Choosing operators to bound an ionization energy: 6 electrons in 6 orbitals of the molecule CB=C=C=O

The molecule C₃H₃BO (SMILES CB=C=C=O, with its heavy atoms numbered from the left). Its heavy atoms lie along y. Bond lengths in Å: C3–C4 1.27; C4–O 1.17. We keep 6 electrons in 6 localized RHF/6-31G* orbitals, and freeze the other 28. Filled in the mean field: 1 = σ(C4–O), 2 = πx(C4–O), 3 = πz(C4–O). Empty: 4 = πx*(C3–C4–O), 5 = πz*(C3–C4–O), 6 = σ*(C4–O).

Let a_p and b_p remove an up and a down electron from orbital p, and E_pq = a_p†a_q + b_p†b_q. Then H = Σ h_pq E_pq + ½ Σ (pq|rs) (E_pq E_rs − δ_qr E_ps) is defined by these rounded integrals, with h_pq = h_qp and (pq|rs) = (qp|rs) = (rs|pq). Any others are set to zero. That can drop small repulsion integrals, apart from their mean field, which we add to h. With that and the rounding, this H is only a model of the active space. Energies are in millihartree.
h11 = −4780, h22 = −3647, h33 = −3647, h44 = −2358, h55 = −2358, h66 = −2895, h16 = 525, h24 = −445, h35 = −445
(11|11) = 927, (11|22) = 671, (11|33) = 671, (11|44) = 529, (11|55) = 529, (11|66) = 789, (22|22) = 660, (22|33) = 601, (22|44) = 458, (22|55) = 432, (22|66) = 612, (33|33) = 660, (33|44) = 432, (33|55) = 458, (33|66) = 612, (44|44) = 522, (44|55) = 483, (44|66) = 526, (55|55) = 522, (55|66) = 526, (66|66) = 732
(12|12) = 88, (13|13) = 88, (14|14) = 25, (15|15) = 25, (16|16) = 172, (23|23) = 29, (24|24) = 104, (25|25) = 10, (26|26) = 36, (34|34) = 10, (35|35) = 104, (36|36) = 36, (45|45) = 20, (46|46) = 46, (56|56) = 46
(11|16) = −98, (11|24) = 60, (11|35) = 60, (22|16) = −117, (22|24) = 123, (22|35) = 104, (33|16) = −117, (33|24) = 104, (33|35) = 123, (44|16) = 27, (44|24) = −28, (44|35) = −20, (55|16) = 27, (55|24) = −20, (55|35) = −28, (66|16) = −70, (66|24) = 46, (66|35) = 46
(12|14) = −2, (12|26) = −20, (12|46) = −50, (13|15) = −2, (13|36) = −20, (13|56) = −50, (14|26) = −26, (14|46) = 17, (15|36) = −26, (15|56) = 17, (16|24) = −102, (16|35) = −102, (23|25) = 9, (23|34) = 9, (23|45) = 13, (24|35) = 85, (25|34) = 10, (25|45) = −4, (26|46) = −2, (34|45) = −4, (36|56) = −2

Let E₁ be the lowest energy of this finite-basis H for 6 electrons with total spin 0 (sector 1), and E₂ that for 5 electrons with total spin 1/2 (sector 2), in the same orbitals. To bound E₂ − E₁ we need both energies from both sides. ⟨H⟩ is linear in the moments γ_pq = ⟨E_pq⟩ and Γ(pq|rs) = ⟨E_pq E_rs⟩ − δ_qr γ_ps, the spin-free one- and two-electron reduced density matrices (RDMs). As H is real, we can take the state to be real, with γ_pq = γ_qp and Γ(pq|rs) = Γ(rs|pq) = Γ(qp|sr). Minimizing ⟨H⟩ over all values of the moments that meet a chosen set of necessary conditions is a semidefinite program, and gives a lower bound (the variational 2-RDM method, or bootstrap).

Our operators are the excitations E_pq, the triplet excitations M_pq = √6 b_p†a_q, the singlet pairs S_pq = b_q a_p + b_p a_q, the triplet pairs T_pq = √6 a_q a_p, the hole pairs S† and T†, and c_p = √2 a_p and c†. The square roots only clear fractions. Averaging a state over all directions of its spin leaves γ and Γ unchanged, so we always do so, for trial states too. Then γ and Γ determine the averages of our operators' products. Normal ordering gives
⟨E_pq†E_rs⟩ = δ_pr γ_qs + Γ(qp|rs)
⟨M_pq†M_rs⟩ = 3δ_pr γ_qs − Γ(qp|rs) − 2Γ(qs|rp)
⟨S_pq†S_rs⟩ = Γ(pr|qs) + Γ(ps|qr)
⟨T_pq†T_rs⟩ = Γ(pr|qs) − Γ(ps|qr)
For holes, add 2δ_pq w_rs + 2δ_rs w_pq − δ_ps w_rq − δ_rq w_ps to each Γ(pq|rs), where w = δ − γ.

The N-representability conditions that we impose are:
- Sum rules, two for the number of electrons and one for the total spin: in sector 1, Σ γ_pp = 6, Σ_r Γ(pq|rr) = 5γ_pq and Σ_r Γ(pr|rq) = −γ_pq, and in sector 2, Σ γ_pp = 5, Σ_r Γ(pq|rr) = 4γ_pq and Σ Γ(pq|qp) = −4.
- Box bounds: 0 ≤ γ_pp ≤ 2, 0 ≤ Γ(pp|qq) ≤ 4, and any other γ is within ±1 and Γ within ±2.
- ⟨A†A⟩ ≥ 0 for each single operator A above.
- The square O†O has ⟨O†O⟩ ≥ 0 for every real combination O of the operators in a chosen basis, so that their moment matrix ⟨A†B⟩ is positive semidefinite. It has a block for each type of operator, and the constant 1 counts as type E. Complete blocks give the P (S, T), Q (S†, T†) and G (E, M) conditions.

This H is small enough to diagonalize, so we do that first. To make a trial state for each sector, we take the main kets of its exact lowest state, and optimize and round their amplitudes. Each trial state, which we don't normalize, gives an upper bound. In its kets, pq creates the singlet pair a_p†b_q† + a_q†b_p†, pp creates a_p†b_p†, and a lone p creates a_p†.
ψ₁ = 500|11 22 33⟩ − 35|11 22 55⟩ − 35|11 33 44⟩ − 23|22 33 66⟩ − 22|11 24 35⟩ − 14|11 22 35⟩ − 14|11 24 33⟩ + 11|16 22 35⟩ + 11|16 24 33⟩ − 9|11 22 66⟩ − 9|11 33 66⟩ − 7|12 33 46⟩ − 7|13 22 56⟩ − 6|11 24 55⟩ − 6|11 35 44⟩ + 5|11 23 45⟩ − 4|22 33 44⟩ − 4|22 33 55⟩ − 3|11 22 44⟩ − 3|11 33 55⟩ + 3|16 22 55⟩ + 3|16 33 44⟩ + 3|22 55 66⟩ + 3|33 44 66⟩ − 2|16 24 55⟩ − 2|16 35 44⟩ + 2|24 35 66⟩ + |16 24 35⟩ − |16 44 55⟩
Its energy is U₁ ≈ −14602.359, and its correlation energy, counted from its first ket, is 63. The orbitals hold 1.99, 1.97, 1.97, 0.03, 0.03 and 0.01 electrons.

ψ₂ = 200|11 22 3⟩ + 23|11 22 5⟩ + 13|11 24 3⟩ − 9|22 66 3⟩ − 8|11 44 3⟩ − 6|16 22 3⟩ − 4|11 24 5⟩ + 4|16 24 3⟩ − 3|11 23 4⟩ − 3|11 44 5⟩ − 3|11 66 3⟩ + 3|13 22 6⟩ + 3|16 22 5⟩ − 2|12 46 3⟩ + 2|16 24 5⟩ + 2|16 44 3⟩ − 2|22 56 1⟩ − 2|22 66 5⟩ − 2|24 66 3⟩
Its energy is U₂ ≈ −14046.739, and its correlation energy, counted from the determinant of its most occupied natural orbitals, is 30. The orbitals hold 1.99, 1.98, 0.98, 0.02, 0.02 and 0.01 electrons. We also solve each sector with complete blocks beforehand, and use those bounds and the exact energies to decide when to stop.

Each sector's gap is its U minus its lower bound, a gain is a rise of that bound, and the window on E₂ − E₁ is the sum of the two gaps. We use one basis for both sectors. We start with the operators that come nearest to annihilating ψ₁:
Block E: all but the constant, E11, E22, E33, E41, E42, E43, E51, E52, E53, E61, E62 and E63
Block M: all but M41, M42, M43, M51, M52, M53, M61, M62 and M63
Block S: all but S11, S12, S13, S22, S23 and S33
Block S†: all but S44†, S45†, S46†, S55†, S56† and S66†
Block T: all but T12, T13 and T23
Block T†: all but T45†, T46† and T56†
Block c: c4, c5, c6
Block c†: c1†, c2†, c3†
The bounds are then −16993 and −16569.

At each step we look for single operators or groups of up to three that would rule out either sector's minimizer, and shortlist them by cheap estimates that use the trial states. We try each candidate by solving both sectors again, and keep the one that narrows the window most per operator. Those that we show or work through are picked afterwards: the winner, the best for each sector alone, and a sample that favours the better ones. We give each with the lowest eigenvalue that its block would have at each sector's minimizer. It can gain only where that is negative. Choices are made before rounding, and ties or very near ties are broken arbitrarily. Gains, losses and computed bounds follow from the rounded gaps, so a very small gain or loss shows as zero. Moments, matrix entries, weights and other diagnostics are each rounded from unrounded values, so they can disagree in the last digits, or show as zero when small. Numbers are computed in floating point unless they are called proved. Proved bounds are rounded outwards, and their differences come from the printed numbers. By the minimizer we mean the optimal moments, taken near their analytic centre if they aren't unique.

The dual solution is a certificate: it writes ⟨H⟩ as the bound plus nonnegative terms, such as weighted squares. A term's slack is its value in ψ, so the slacks add up to the gap and show where the bound, or ψ, falls short. In a tight certificate, an operator's square can therefore have a large weight only if the operator nearly annihilates ψ. A certificate's split into squares isn't unique, so squares that we quote in different places can come from different splits.

Step 1. The gaps are 2391 and 2522. We try 21 candidates, and show 6.
Sector 1. Terms with most slack, taking at most one from each block: 204(2 − Γ(16|24)) has 384; 204(2 − Γ(16|35)) has 384; 172(2 + Γ(16|16)) has 328.
Sector 2. Slack in each block or other part of the certificate, leaving out any that rounds to zero: box bounds 2388, E 6, M 9, S 4, S† 45, T 8, T† 62.
Sector 2. Terms with most slack: 204(2 − Γ(16|35)) has 399; 204(2 − Γ(16|24)) has 387.
The minimizer in sector 2 has Γ(16|16) = −2 (−0.09 in ψ₂; coefficient 172 in ⟨H⟩, counting every term with this moment), Γ(16|24) = 2 (0.11 in ψ₂; coefficient −204 in ⟨H⟩), γ11 = 1.97, γ44 = 0.05, γ66 = 0.05, Γ(16|42) = 0.01, Γ(16|61) = −0.01 and Γ(24|42) = 0.00. For O = E16 − E24 + E61,
⟨O†O⟩ = [γ66 + Γ(16|61)] + [γ44 + Γ(24|42)] + [γ11 + Γ(16|61)] − 2Γ(16|42) + 2Γ(16|16) − 2Γ(16|24) = 0.04 + 0.05 + 1.96 − 0.02 − 4.00 − 4.00 = −5.97, against 1.7 in ψ₂.
add | eigenvalue in sector 1 | in sector 2 | gain in sector 1 | in sector 2
E11, E42, E53 | −5.1 | −4.7 | 1495 | 1632
E42 | −2.7 | −2.8 | 888 | 890
E42, E53, E61 | −5.2 | −5.3 | 1818 | 1876
E61 | −2.7 | −2.6 | 1044 | 1041
M63 | −6.9 | −6.7 | 452 | 510
S44†, S55†, S66† | −10 | −10 | 1011 | 1046
We keep E61, which moves an electron from σ(C4–O) to σ*(C4–O). The new certificate in sector 1 has E61 in the square of E24 + E35 − 0.84 E16 − 0.58 E61 + …, with weight 176, and its cross terms with E61 supply all of the coefficient 172 of Γ(16|16) in ⟨H⟩.

Step 2. The gaps are 1347 and 1481. We try 23 candidates, and show 6.
Sector 2. Terms with most slack: 170(2 + Γ(24|35)) has 333; 104(2 + Γ(35|35)) has 208.
The minimizer in sector 2 has Γ(35|35) = −2 (0.00 in ψ₂; coefficient 104 in ⟨H⟩) and Γ(25|34) = −2 (0.02 in ψ₂; coefficient 20 in ⟨H⟩). For A = M53, B = M24 and C = M35,
⟨A†A⟩ = 3γ33 − 2Γ(33|55) − Γ(35|53) = 3.98
⟨A†B⟩ = −Γ(24|35) − 2Γ(25|34) = 6, ⟨B†B⟩ = 3γ44 − 2Γ(22|44) − Γ(24|42) = 0.28
⟨A†C⟩ = −3Γ(35|35) = 6, ⟨B†C⟩ = −2Γ(23|54) − Γ(24|53) = 0.00, ⟨C†C⟩ = 3γ55 − 2Γ(33|55) − Γ(35|53) = 0.28
So O = A − 0.9B − 0.9C has ⟨O†O⟩ = −17, against 3.0 in ψ₂.
add | eigenvalue 1 | eigenvalue 2 | gain 1 | gain 2
E42 | −2.1 | −2.2 | 527 | 563
E53 | −2.1 | −2.2 | 527 | 563
M53 | −8.1 | −7.9 | 358 | 396
M62 | −5.0 | −5.1 | 195 | 219
S11, S22, S33 | −9.4 | −10 | 652 | 727
S44†, S55† | −8.3 | −8.2 | 511 | 542
We keep E42, which moves an electron from πx(C4–O) to πx*(C3–C4–O).

Step 3. The gaps are 820 and 918. We try 18 candidates, and show 10.
Sector 2. Slack by part: box bounds 741, E 130, M 13, S 5, S† 21, T 3, T† 5.
Sector 2. Terms with most slack: 104(2 + Γ(35|35)) has 208; the square of E35 − 0.79 E66 − 0.75 E16 − 0.7 E44 + … with weight 204 has 114.
Sector 2. The off-diagonal moments that lower the minimizer's energy most, relative to ψ₂, are γ35 = 0.75 (0.11 in ψ₂; coefficient −890 in ⟨H⟩), γ16 = −0.37 (−0.06 in ψ₂; coefficient 1050 in ⟨H⟩), Γ(35|35) = −2 (0.00 in ψ₂; coefficient 104 in ⟨H⟩) and γ24 = 0.32 (0.13 in ψ₂; coefficient −890 in ⟨H⟩).
The minimizer in sector 2 has Γ(35|35) = −2 (0.00 in ψ₂; coefficient 104 in ⟨H⟩), γ33 = 1.64, γ55 = 0.15 and Γ(35|53) = 0.10. For O = E35 + 0.7 E53,
⟨O†O⟩ = [γ55 + Γ(35|53)] + 0.49[γ33 + Γ(35|53)] + 1.4Γ(35|35) = 0.25 + 0.85 − 2.80 = −1.70, against 0.50 in ψ₂.
add | eigenvalue 1 | eigenvalue 2 | gain 1 | gain 2
E53 | −1.5 | −1.4 | 247 | 272
E62 | −2.0 | −2.3 | 170 | 178
M41 | −4.1 | −4.2 | 134 | 129
M43 | −5.1 | −4.8 | 70 | 95
M52 | −5.1 | −5.1 | 70 | 76
M53 | −7.5 | −7.0 | 345 | 396
M61 | −3.9 | −3.9 | 207 | 220
M62 | −4.1 | −4.9 | 157 | 171
M63 | −5.2 | −5.1 | 204 | 246
S66† | −4.0 | −4.0 | 141 | 152
We keep M53, which moves an electron from πz(C4–O) to πz*(C3–C4–O) and flips its spin. The new certificate in sector 2 has M53 in the square of M55 + 0.67 M35 − 0.5 M16 − 0.38 M53 + …, with weight 67, and its cross terms with M53 supply all of the coefficient 104 of Γ(35|35) in ⟨H⟩.

Step 4. The gaps are 475 and 522. We try 20 candidates, and show 7.
The minimizer in sector 2 has Γ(14|26) = 2 (−0.02 in ψ₂; coefficient −52 in ⟨H⟩), γ22 = 1.72, γ44 = 0.05, Γ(14|41) = −0.04 and Γ(26|62) = −0.02. For O = E14 − 0.7 E62,
⟨O†O⟩ = [γ44 + Γ(14|41)] + 0.49[γ22 + Γ(26|62)] − 1.4Γ(14|26) = 0.01 + 0.83 − 2.80 = −1.96, against 1.0 in ψ₂.
add | eigenvalue 1 | eigenvalue 2 | gain 1 | gain 2
E62 | −2.0 | −2.1 | 170 | 177
M61 | −2.1 | −2.2 | 100 | 106
S12 | −1.3 | −1.5 | 98 | 112
S22 | −4.0 | −4.4 | 92 | 94
S44†, S55†, S66† | −6.9 | −6.5 | 285 | 289
S46† | −1.3 | −1.4 | 98 | 106
S66† | −4.0 | −4.0 | 135 | 147
We keep E62, which moves an electron from πx(C4–O) to σ*(C4–O). The new certificate in sector 2 has E62 in the square of E14 + 0.96 E64 − 0.69 E26 − 0.3 E62 + …, with weight 88, and its cross terms with E62 supply all of the coefficient −52 of Γ(14|26) in ⟨H⟩.

Step 5. The gaps are 305 and 345. We try 16 candidates, and show 6.
Sector 1. Terms with most slack: 36(2 + Γ(36|36)) has 71; the square of E35 − 0.78 E16 − 0.5 E55 + 0.47 E24 + … with weight 256 has 54; 25(2 + Γ(14|14)) has 50.
Sector 2. Slack by part: box bounds 212, E 102, M 23, S 3, S† 3, T 2.
Sector 2. Terms with most slack: the square of E35 − 0.86 E16 − 0.85 E66 − 0.81 E44 + … with weight 218 has 82; 36(2 + Γ(36|36)) has 72; 25(2 + Γ(14|14)) has 50.
Sector 2. Off the diagonal, the energy is lowered most by γ35 = 0.36 (0.11 in ψ₂; coefficient −890 in ⟨H⟩), γ16 = −0.23 (−0.06 in ψ₂; coefficient 1050 in ⟨H⟩) and Γ(16|35) = 0.42 (0.04 in ψ₂; coefficient −204 in ⟨H⟩).
The minimizer in sector 2 has Γ(15|15) = −2 (0.00 in ψ₂; coefficient 25 in ⟨H⟩), Γ(11|11) = 1.96 and Γ(55|55) = 0.00. For O = S55 + 0.6 S11,
⟨O†O⟩ = 2Γ(55|55) + 0.72Γ(11|11) + 2.4Γ(15|15) = 0.00 + 1.41 − 4.80 = −3.39, against 1.4 in ψ₂.
add | eigenvalue 1 | eigenvalue 2 | gain 1 | gain 2
E43 | −1.3 | −1.6 | 21 | 21
E63 | −1.3 | −1.6 | 71 | 76
M41 | −3.7 | −3.8 | 49 | 51
S11 | −4.0 | −4.0 | 95 | 106
S22 | −2.5 | −2.8 | 23 | 22
S33 | −4.3 | −5.4 | 91 | 94
We keep S11, which takes a singlet pair from σ(C4–O).

Step 6. The gaps are 209.6 and 238.6. We try 16 candidates, and show 9.
Sector 2. Slack by part: box bounds 112, E 92, M 24, S 7, S† 3, T 1.
Sector 2. Terms with most slack: the square of E35 − 0.81 E44 − 0.64 E16 + 0.53 E24 + … with weight 236 has 78; 36(2 + Γ(36|36)) has 72; 10(2 + Γ(25|25)) has 20.
The minimizer in sector 2 has Γ(16|35) = 0.56 (0.04 in ψ₂; coefficient −204 in ⟨H⟩) and Γ(11|35) = 0.74 (0.22 in ψ₂; coefficient 120 in ⟨H⟩). For A = S56, B = S15 and C = S13,
⟨A†A⟩ = Γ(55|66) + Γ(56|65) = 0.01
⟨A†B⟩ = Γ(15|56) + Γ(16|55) = −0.01, ⟨B†B⟩ = Γ(11|55) + Γ(15|51) = 0.13
⟨A†C⟩ = Γ(15|36) + Γ(16|35) = 0.31, ⟨B†C⟩ = Γ(11|35) + Γ(13|51) = 0.37, ⟨C†C⟩ = Γ(11|33) + Γ(13|31) = 1.17
So O = A + 0.7B − 0.4C has ⟨O†O⟩ = −0.21, against 0.081 in ψ₂.
add | eigenvalue 1 | eigenvalue 2 | gain 1 | gain 2
E43 | −1.3 | −1.5 | 19.8 | 19.7
E52 | −1.3 | −1.4 | 19.9 | 19.5
E53 | −0.26 | −0.31 | 60.5 | 55.1
M63 | −4.0 | −4.7 | 86.1 | 100.3
S13 | −0.088 | −0.13 | 12.1 | 25.5
S22 | −2.5 | −2.9 | 24.2 | 24.0
S33 | −4.3 | −5.3 | 95.6 | 94.7
S55† | −2.8 | −2.6 | 25.9 | 20.9
S66† | −2.4 | −2.4 | 63.0 | 70.8
We keep S33, which takes a singlet pair from πz(C4–O).

Step 7. The gaps are 114.0 and 143.9. We try 15 candidates, and show 8.
The minimizer in sector 2 has Γ(25|25) = −2 (0.00 in ψ₂; coefficient 10 in ⟨H⟩), Γ(22|22) = 0.97 and Γ(55|55) = 0.00. For O = S55 + 0.8 S22,
⟨O†O⟩ = 2Γ(55|55) + 1.28Γ(22|22) + 3.2Γ(25|25) = 0.00 + 1.24 − 6.40 = −5.16, against 2.5 in ψ₂.
add | eigenvalue 1 | eigenvalue 2 | gain 1 | gain 2
E53 | −0.24 | −0.30 | 56.6 | 52.8
E63 | −0.016 | −0.12 | 1.4 | 14.5
M52 | −4.0 | −4.3 | 22.9 | 22.7
M63 | −0.19 | −0.39 | 15.9 | 30.7
S13 | −0.10 | −0.13 | 12.6 | 28.2
S22 | −2.5 | −3.2 | 24.9 | 23.3
S56† | −0.092 | −0.079 | 10.2 | 10.4
T13 | −0.10 | −0.34 | 6.7 | 27.0
We keep E53, which moves an electron from πz(C4–O) to πz*(C3–C4–O).

Step 8. The gaps are 57.4 and 91.1. We try 16 candidates, and show 9.
Sector 2. Terms with most slack: the square of E16 + 0.77 E44 − 0.7 E24 − 0.51 E35 + … with weight 228 has 36; 10(2 + Γ(25|25)) has 20; the square of S16 + 0.57 S66 + 0.15 S55 + 0.14 S11 + … with weight 354 has 12.
The minimizer in sector 2 has Γ(25|25) = −2 (0.00 in ψ₂; coefficient 10 in ⟨H⟩), Γ(22|22) = 1.60 and Γ(55|55) = 0.00. For O = S55 + 0.7 S22,
⟨O†O⟩ = 2Γ(55|55) + 0.98Γ(22|22) + 2.8Γ(25|25) = 0.00 + 1.57 − 5.60 = −4.03, against 1.9 in ψ₂.
add | eigenvalue 1 | eigenvalue 2 | gain 1 | gain 2
1 | −0.095 | −0.17 | 6.5 | 41.1
E11 | −0.10 | −0.20 | 6.2 | 41.8
E22 | −0.11 | −0.18 | 6.6 | 26.3
E33 | −0.11 | −0.16 | 6.5 | 25.2
E52 | −1.3 | −1.3 | 19.4 | 20.0
M61 | −0.082 | −0.033 | 6.2 | 2.2
M62 | −0.024 | −0.071 | 0.6 | 3.1
S22 | −2.6 | −2.8 | 24.7 | 25.9
S55† | −2.5 | −2.5 | 20.1 | 20.0
We keep S22, which takes a singlet pair from πx(C4–O).

Step 9. The gaps are 32.7 and 65.2. We try 21 candidates, and show 7.
Sector 2. Slack by part: E 41, M 8, S 13, S† 3.
Sector 2. Terms with most slack: the square of E16 + 0.58 E44 − 0.56 E24 − 0.53 E35 + … with weight 262 has 30; the square of S16 + 0.62 S66 − 0.25 S24 − 0.17 S35 + … with weight 307 has 10.
The minimizer in sector 2 has Γ(24|35) = −0.16 (−0.04 in ψ₂; coefficient 170 in ⟨H⟩) and Γ(11|35) = 0.37 (0.22 in ψ₂; coefficient 120 in ⟨H⟩). For A = E16, B = E35, C = E42 and D = E11,
⟨A†A⟩ = γ66 + Γ(16|61) = 0.045
⟨A†B⟩ = Γ(16|53) = −0.031, ⟨B†B⟩ = γ55 + Γ(35|53) = 0.040
⟨A†C⟩ = Γ(16|24) = 0.18, ⟨B†C⟩ = Γ(24|35) = −0.16, ⟨C†C⟩ = γ22 + Γ(24|42) = 1.62
⟨A†D⟩ = γ16 + Γ(11|16) = −0.37, ⟨B†D⟩ = Γ(11|35) = 0.37, ⟨C†D⟩ = Γ(11|24) = 0.44, ⟨D†D⟩ = γ11 + Γ(11|11) = 3.93
So O = A − B − 0.3C + 0.2D has ⟨O†O⟩ = −0.10, against 0.14 in ψ₂.
add | eigenvalue 1 | eigenvalue 2 | gain 1 | gain 2
E11 | −0.11 | −0.15 | 6.2 | 38.8
E22 | −0.11 | −0.12 | 6.6 | 22.1
E41 | −0.015 | −0.0064 | 1.5 | 0.5
E51 | −0.014 | −0.00087 | 1.5 | 0.1
M61 | −0.077 | −0.057 | 6.4 | 4.7
S12 | −0.042 | −0.062 | 3.3 | 6.3
S55†, S66† | −0.045 | −0.016 | 2.5 | 1.0
We keep E11, which counts the electrons in σ(C4–O). The sum E11 + E66 counts the electrons in σ(C4–O) and σ*(C4–O) together, and that number fluctuates much less than its parts: its variance is 0.00087 in ψ₂, against 0.016 for E11 alone.

Step 10. The gaps are 26.51 and 26.38. We try 21 candidates, and show 10.
Sector 1. Terms with most slack: the square of M16 − 0.38 M24 − 0.37 M35 + 0.2 M22 + … with weight 107 has 7; the square of E14 − 0.41 E26 + 0.17 E46 − 0.15 E64 + … with weight 218 has 6; the square of S66 + 0.51 S55 + 0.51 S44 − 0.12 S24 + … with weight 93 has 2.0.
Sector 2. Slack by part: single operators 0.1, E 13.5, M 7.4, S 2.8, S† 2.0, T 0.6.
The minimizer in sector 1 has Γ(15|36) = 0.22 (−0.02 in ψ₁; coefficient −52 in ⟨H⟩) and Γ(14|26) = 0.22 (−0.02 in ψ₁; coefficient −52 in ⟨H⟩). For A = M35, B = M24 and C = M61,
⟨A†A⟩ = 3γ55 − 2Γ(33|55) − Γ(35|53) = 0.04
⟨A†B⟩ = −2Γ(23|54) − Γ(24|53) = 0.006, ⟨B†B⟩ = 3γ44 − 2Γ(22|44) − Γ(24|42) = 0.05
⟨A†C⟩ = −2Γ(15|36) − Γ(16|35) = −0.56, ⟨B†C⟩ = −2Γ(14|26) − Γ(16|24) = −0.58, ⟨C†C⟩ = 3γ11 − 2Γ(11|66) − Γ(16|61) = 5.91
So O = A + 0.9B + 0.2C has ⟨O†O⟩ = −0.11, against 0.25 in ψ₁.
add | eigenvalue 1 | eigenvalue 2 | gain 1 | gain 2
1 | −0.0059 | −0.0044 | 2.35 | 2.01
E22 | −0.019 | −0.0066 | 1.39 | 0.23
E63 | −0.035 | −0.012 | 4.01 | 0.97
M42 | −0.084 | −0.085 | 6.43 | 5.43
M61 | −0.13 | −0.079 | 10.33 | 6.36
M62 | −0.035 | −0.037 | 1.17 | 1.82
M63 | −0.039 | −0.019 | 1.07 | 0.91
S12 | −0.063 | −0.052 | 4.10 | 3.98
S56† | −0.038 | −0.010 | 2.34 | 0.18
S66† | −0.041 | −0.024 | 3.52 | 1.65
We keep M61, which moves an electron from σ(C4–O) to σ*(C4–O) and flips its spin. To see why M16 and M61 go together, note that M16|22 33 66⟩ = −M61|11 22 33⟩. These kets have amplitudes −23 and 500 in ψ₁, so they cancel in M16 − 0.046 M61. Its square averages to 0.0025 in ψ₁, against 0.015 for M16 alone. The new certificate in sector 1 has M61 in the square of M16 − 0.64 M24 − 0.6 M35 − 0.11 M61 + …, with weight 77, and its cross terms with M61 supply 52 of the coefficient 172 of Γ(16|16) in ⟨H⟩.

Step 11. The gaps are 16.18 and 20.02. We try 21 candidates, and show 7.
Sector 2. Terms with most slack: the square of E16 − 0.75 E35 − 0.62 E24 + 0.38 E44 + … with weight 301 has 4.4; the square of M16 − 0.49 M24 − 0.31 M55 + 0.3 M11 + … with weight 103 has 2.5.
The minimizer in sector 2 has Γ(14|26) = 0.12 (−0.02 in ψ₂; coefficient −52 in ⟨H⟩). For A = M16, B = M42 and C = M61,
⟨A†A⟩ = 3γ66 − 2Γ(11|66) − Γ(16|61) = 0.029
⟨A†B⟩ = −2Γ(14|26) − Γ(16|24) = −0.353, ⟨B†B⟩ = 3γ22 − 2Γ(22|44) − Γ(24|42) = 4.60
⟨A†C⟩ = −3Γ(16|16) = 0.26, ⟨B†C⟩ = −2Γ(12|46) − Γ(16|42) = −0.03, ⟨C†C⟩ = 3γ11 − 2Γ(11|66) − Γ(16|61) = 5.93
So O = A + 0.08B − 0.04C has ⟨O†O⟩ = −0.0092, against 0.031 in ψ₂.
add | eigenvalue 1 | eigenvalue 2 | gain 1 | gain 2
M42 | −0.075 | −0.062 | 3.53 | 3.88
M43 | −0.037 | −0.022 | 0.60 | 0.23
S13 | −0.020 | −0.011 | 0.56 | 0.56
S44† | −0.032 | −0.024 | 0.97 | 1.14
S44†, S55†, S66† | −0.056 | −0.044 | 4.41 | 2.80
S45† | −0.014 | −0.019 | 0.04 | 0.62
S46† | −0.027 | −0.0081 | 0.47 | 0.11
We keep M42, which moves an electron from πx(C4–O) to πx*(C3–C4–O) and flips its spin.

Step 12. The gaps are 12.65 and 16.14. We try 20 candidates, and show 7.
Sector 2. Slack by part: single operators 0.1, E 6.7, M 4.1, S 2.5, S† 1.9, T 0.7, T† 0.1.
The minimizer in sector 1 has Γ(15|36) = 0.14 (−0.02 in ψ₁; coefficient −52 in ⟨H⟩), Γ(36|36) = −0.14 (−0.03 in ψ₁; coefficient 36 in ⟨H⟩), γ33 = 1.97, γ55 = 0.034, γ66 = 0.019, Γ(15|51) = −0.033, Γ(15|63) = 0.000 and Γ(36|63) = −0.019. For O = E15 − E36 − 0.1 E63,
⟨O†O⟩ = [γ55 + Γ(15|51)] + [γ66 + Γ(36|63)] + 0.01[γ33 + Γ(36|63)] − 2Γ(15|63) − 0.2Γ(15|36) + 0.2Γ(36|36) = 0.001 + 0.000 + 0.020 + 0.000 − 0.028 − 0.028 = −0.035, against 0.017 in ψ₁.
add | eigenvalue 1 | eigenvalue 2 | gain 1 | gain 2
E63 | −0.021 | −0.0061 | 2.62 | 0.55
M51, M63 | −0.11 | −0.045 | 2.76 | 1.12
S13 | −0.034 | −0.012 | 1.66 | 0.62
S44†, S55†, S66† | −0.062 | −0.046 | 4.63 | 2.84
S55† | −0.028 | −0.018 | 1.07 | 0.84
S55†, S66† | −0.050 | −0.032 | 3.06 | 1.85
T45† | −0.024 | 0 | 1.50 | 0.00
We keep E63, which moves an electron from πz(C4–O) to σ*(C4–O).

Step 13. The gaps are 10.03 and 15.59. We try 22 candidates, and show 9.
The minimizer in sector 2 has Γ(22|22) = 0.97 (1.97 in ψ₂). For A = S11†, B = S22† and C = S66†,
⟨A†A⟩ = 4 − 4γ11 + 2Γ(11|11) = 0.010
⟨A†B⟩ = 2Γ(12|12) = −0.018, ⟨B†B⟩ = 4 − 4γ22 + 2Γ(22|22) = 0.042
⟨A†C⟩ = 2Γ(16|16) = −0.18, ⟨B†C⟩ = 2Γ(26|26) = −0.11, ⟨C†C⟩ = 4 − 4γ66 + 2Γ(66|66) = 3.96
So O = A + 0.5B + 0.06C has ⟨O†O⟩ = −0.011, against 0.0025 in ψ₂.
add | eigenvalue 1 | eigenvalue 2 | gain 1 | gain 2
1 | −0.0046 | −0.0021 | 1.05 | 0.71
E33 | −0.012 | −0.00071 | 0.77 | 0.06
E51 | −0.0079 | −0.0060 | 0.76 | 0.48
M41 | −0.028 | −0.017 | 0.42 | 0.33
S44†, S55† | −0.037 | −0.028 | 2.17 | 1.67
S44†, S55†, S66† | −0.052 | −0.042 | 4.06 | 2.71
S55† | −0.024 | −0.016 | 0.91 | 0.78
S55†, S66† | −0.037 | −0.029 | 2.27 | 1.73
S66† | −0.015 | −0.014 | 1.17 | 0.78
We keep S44†, S55† and S66†. Note that S11†|22 33 66⟩ = S66†|11 22 33⟩. These kets have amplitudes −23 and 500 in ψ₁, so they cancel in S11† + 0.046 S66†. Its square averages to 0.00064 in ψ₁, against 0.0092 for S11† alone. The new certificate in sector 1 has S66† in the square of S11† + 0.54 S22† + 0.54 S33† + 0.07 S66† + …, with weight 81, and its cross terms with S66† supply 13 of the coefficient 36 of Γ(36|36) in ⟨H⟩.

Step 14. The gaps are 5.97 and 12.88. We try 26 candidates, and show 6.
Sector 1. Slack by part: E 3.4, M 1.5, S 0.3, S† 0.3, T 0.4, T† 0.1.
Sector 1. Terms with most slack: the square of E16 − 0.58 E24 − 0.58 E35 + 0.29 E44 + … with weight 391 has 0.8; the square of M25 + M34 − 0.38 M23 − 0.38 M32 + … with weight 18 has 0.6.
Sector 2. Terms with most slack: the square of E35 − 0.74 E16 − 0.44 E44 + 0.43 E24 + … with weight 230 has 3.1; the square of M16 − 0.39 M35 − 0.21 M24 − 0.12 M55 + … with weight 125 has 2.0.
The minimizer in sector 1 has Γ(44|55) = 0.003 (0.011 in ψ₁), Γ(24|35) = −0.24 (−0.19 in ψ₁; coefficient 170 in ⟨H⟩), Γ(25|34) = 0.11 (0.07 in ψ₁; coefficient 20 in ⟨H⟩), Γ(22|33) = 3.88, Γ(23|32) = −1.94 and Γ(45|54) = −0.002. For O = T45 + 0.06 T23,
⟨O†O⟩ = [Γ(44|55) − Γ(45|54)] + 0.0036[Γ(22|33) − Γ(23|32)] + 0.12[Γ(24|35) − Γ(25|34)] = 0.0050 + 0.0210 − 0.0420 = −0.0160, against 0.0039 in ψ₁.
add | eigenvalue 1 | eigenvalue 2 | gain 1 | gain 2
E22 | −0.0081 | −0.000049 | 0.45 | 0.00
E43 | −0.0060 | −0.00023 | 0.43 | 0.01
E43, E52 | −0.011 | −0.00041 | 0.66 | 0.01
M41 | −0.011 | −0.0057 | 0.12 | 0.05
S23 | −0.0071 | −0.018 | 0.18 | 0.65
T23 | −0.018 | −0.011 | 0.96 | 0.38
We keep T23, which takes a triplet pair from πx(C4–O) and πz(C4–O). Note that T45|11 24 35⟩ = T23|11 22 33⟩. These kets have amplitudes −22 and 500 in ψ₁, so they cancel in T45 + 0.044 T23. Its square averages to 0.0023 in ψ₁, against 0.013 for T45 alone. The new certificate in sector 1 has T23 in the square of T45 − 0.11 T25 + 0.11 T34 + 0.05 T23, with weight 90.

Step 15. The gaps are 5.01 and 12.50. We try 24 candidates, and show 7.
The minimizer in sector 1 has Γ(14|26) = 0.03 (−0.02 in ψ₁; coefficient −52 in ⟨H⟩). For A = S12† and B = S46†,
⟨A†A⟩ = 2 − γ11 − γ22 + Γ(11|22) + Γ(12|21) = 0.005
⟨A†B⟩ = Γ(14|26) + Γ(16|24) = 0.163, ⟨B†B⟩ = 2 − γ44 − γ66 + Γ(44|66) + Γ(46|64) = 1.96
So O = A − 0.1B has ⟨O†O⟩ = −0.0080, against 0.0051 in ψ₁.
add | eigenvalue 1 | eigenvalue 2 | gain 1 | gain 2
1 | −0.0052 | −0.0011 | 1.14 | 0.58
E22 | −0.012 | −0.00017 | 1.01 | 0.02
M62 | −0.0073 | −0.0068 | 0.11 | 0.08
S12 | −0.0087 | −0.0061 | 0.17 | 0.24
S13 | −0.0087 | −0.0061 | 0.17 | 0.24
S23 | −0.0021 | −0.027 | 0.01 | 1.42
S46† | −0.0090 | 0 | 0.13 | 0.00
We keep the constant.

Step 16. The gaps are 3.87 and 11.92. We try 22 candidates, and show 8.
Sector 1. Terms with most slack: the square of E16 − 0.62 E24 − 0.62 E35 − 0.34 + … with weight 355 has 0.5; the square of T16 − 0.47 T24 − 0.47 T35 with weight 103 has 0.28.
The minimizer in sector 1 has Γ(22|55) = 0.048 (0.041 in ψ₁) and Γ(24|35) = −0.216 (−0.189 in ψ₁; coefficient 170 in ⟨H⟩). For A = M25, B = M43 and C = M52,
⟨A†A⟩ = 3γ55 − 2Γ(22|55) − Γ(25|52) = 0.0163
⟨A†B⟩ = −2Γ(24|35) − Γ(25|34) = 0.359, ⟨B†B⟩ = 3γ33 − 2Γ(33|44) − Γ(34|43) = 5.84
⟨A†C⟩ = −3Γ(25|25) = −0.03, ⟨B†C⟩ = −2Γ(23|45) − Γ(25|43) = 0.01, ⟨C†C⟩ = 3γ22 − 2Γ(22|55) − Γ(25|52) = 5.84
So O = A − 0.06B + 0.01C has ⟨O†O⟩ = −0.0058, against 0.0042 in ψ₁.
add | eigenvalue 1 | eigenvalue 2 | gain 1 | gain 2
E43, E52 | −0.0034 | −0.0018 | 0.09 | 0.08
M41, M62 | −0.020 | −0.016 | 0.33 | 0.41
M43 | −0.014 | −0.017 | 0.17 | 0.14
M43, M52 | −0.022 | −0.027 | 0.45 | 0.24
M51 | −0.0089 | −0.0039 | 0.09 | 0.08
S23 | −0.0030 | −0.026 | 0.03 | 1.66
S46† | −0.0070 | 0 | 0.10 | 0.00
T13 | 0 | −0.0012 | 0.00 | 0.03
We keep S23, which takes a singlet pair from πx(C4–O) and πz(C4–O).

Step 17. The gaps are 3.84 and 10.26. We try 22 candidates, and show 10.
Sector 2. Slack by part: E 3.9, M 3.0, S 1.3, S† 1.3, T 0.8.
The minimizer in sector 2 has Γ(14|26) = 0.03 (−0.02 in ψ₂; coefficient −52 in ⟨H⟩) and Γ(11|22) = 2.94 (3.94 in ψ₂). For A = S46 and B = S12,
⟨A†A⟩ = Γ(44|66) + Γ(46|64) = 0.0032
⟨A†B⟩ = Γ(14|26) + Γ(16|24) = 0.119, ⟨B†B⟩ = Γ(11|22) + Γ(12|21) = 1.48
So O = A − 0.1B has ⟨O†O⟩ = −0.0058, against 0.0071 in ψ₂.
add | eigenvalue 1 | eigenvalue 2 | gain 1 | gain 2
E22 | −0.00061 | −0.00075 | 0.03 | 0.05
E41 | −0.0025 | −0.0015 | 0.20 | 0.16
E43 | −0.0024 | −0.0025 | 0.09 | 0.12
M43, M52 | −0.018 | 0 | 0.42 | 0.00
M52 | −0.011 | 0 | 0.14 | 0.00
M63 | −0.0049 | −0.0094 | 0.02 | 0.27
S12 | −0.0082 | −0.0068 | 0.14 | 0.35
S13 | −0.0082 | −0.0068 | 0.14 | 0.35
S45† | −0.0043 | −0.0018 | 0.05 | 0.07
T13 | 0 | −0.0021 | 0.00 | 0.07
We keep S12, which takes a singlet pair from σ(C4–O) and πx(C4–O). Note that S46|16 24 3⟩ = S12|11 22 3⟩ and S46|12 46 3⟩ = −2 S12|11 22 3⟩. In ψ₂, |16 24 3⟩, |12 46 3⟩ and |11 22 3⟩ have amplitudes 4, −2 and 200, so they cancel in S46 − 0.04 S12. Its square averages to 0.00030 in ψ₂, against 0.0037 for S46 alone. The new certificate in sector 2 has S12 in the square of S46 + 0.31 S14 − 0.09 S12 + 0.04 S26, with weight 94, and its cross terms with S12 supply −17 of the coefficient −52 of Γ(14|26) in ⟨H⟩.

Step 18. The gaps are 3.70 and 9.91. We try 21 candidates, and show 7.
The minimizer in sector 1 has Γ(15|36) = 0.033 (−0.02 in ψ₁; coefficient −52 in ⟨H⟩), Γ(55|66) = 0.001 (0.004 in ψ₁), Γ(11|33) = 3.92, Γ(13|31) = −1.95, Γ(16|35) = 0.129 and Γ(56|65) = 0.000. For O = S56 − 0.1 S13,
⟨O†O⟩ = [Γ(55|66) + Γ(56|65)] + 0.01[Γ(11|33) + Γ(13|31)] − 0.2[Γ(15|36) + Γ(16|35)] = 0.0010 + 0.0197 − 0.0324 = −0.0117, against 0.0051 in ψ₁.
add | eigenvalue 1 | eigenvalue 2 | gain 1 | gain 2
E51 | −0.0028 | −0.0015 | 0.27 | 0.17
M41, M62 | −0.014 | −0.0081 | 0.20 | 0.13
M51, M63 | −0.019 | −0.015 | 0.33 | 0.44
M63 | −0.0088 | −0.0091 | 0.12 | 0.31
S13 | −0.013 | −0.0074 | 0.60 | 0.46
S45† | −0.0033 | −0.0019 | 0.04 | 0.07
T13 | −0.0015 | −0.0022 | 0.02 | 0.09
We keep S13, which takes a singlet pair from σ(C4–O) and πz(C4–O). Note that S56|13 22 56⟩ = −2 S13|11 22 33⟩ and S56|16 22 35⟩ = S13|11 22 33⟩. In ψ₁, |13 22 56⟩, |16 22 35⟩ and |11 22 33⟩ have amplitudes −7, 11 and 500, so they cancel in S56 − 0.05 S13. Its square averages to 0.00022 in ψ₁, against 0.0051 for S56 alone. The new certificate in sector 1 has S13 in the square of S56 − 0.16 S36 − 0.07 S13 + …, with weight 74, and its cross terms with S13 supply −10 of the coefficient −52 of Γ(15|36) in ⟨H⟩.

With 20 operators added, the gaps are 3.10 and 9.45. We stop here, because little is left to gain in this way. Complete blocks would leave 2.237 and 8.64.

The sum-of-squares certificate for the conditions that we chose, rounded to rational numbers and verified in exact arithmetic, proves E₁ ≥ −14605.46. These are some of its main squares:
weight | operator | slack
684 | E16 − 0.21 E24 − 0.21 E35 + 0.17 E44 + … | 0.33
179 | E35 + 0.42 E24 − 0.32 E44 + 0.44 + … | 0.27
148 | E24 − 0.26 E55 − 0.14 E66 + 0.31 + … | 0.15
79 | M16 − 0.61 M24 − 0.61 M35 − 0.2 M66 + … | 0.16
Since E16 puts an electron into the nearly full σ(C4–O), it nearly annihilates ψ₁, and its square averages to only 0.018 there.

The sum-of-squares certificate for the conditions that we chose, rounded to rational numbers and verified in exact arithmetic, proves E₂ ≥ −14056.20. These are some of its main squares:
weight | operator | slack
734 | E16 + 0.37 E11 + 0.26 E66 − 0.62 + … | 0.5
175 | E24 + 0.47 E35 + 0.09 E53 − 0.32 + … | 0.2
129 | M16 + 0.69 M11 + 0.44 M66 − 0.24 M24 + … | 1.5
101 | M66 + 0.63 M11 + 0.4 M44 + 0.4 M55 + … | 0.8

With the trial states, we have proved −14605.46 ≤ E₁ ≤ −14602.35 and −14056.20 ≤ E₂ ≤ −14046.73, and so 546.15 ≤ E₂ − E₁ ≤ 558.73. In particular, sector 1 is the lower. This holds for this rounded H, and is not a bound for the real molecule. Our earlier diagonalization gave E₂ − E₁ ≈ 554.95.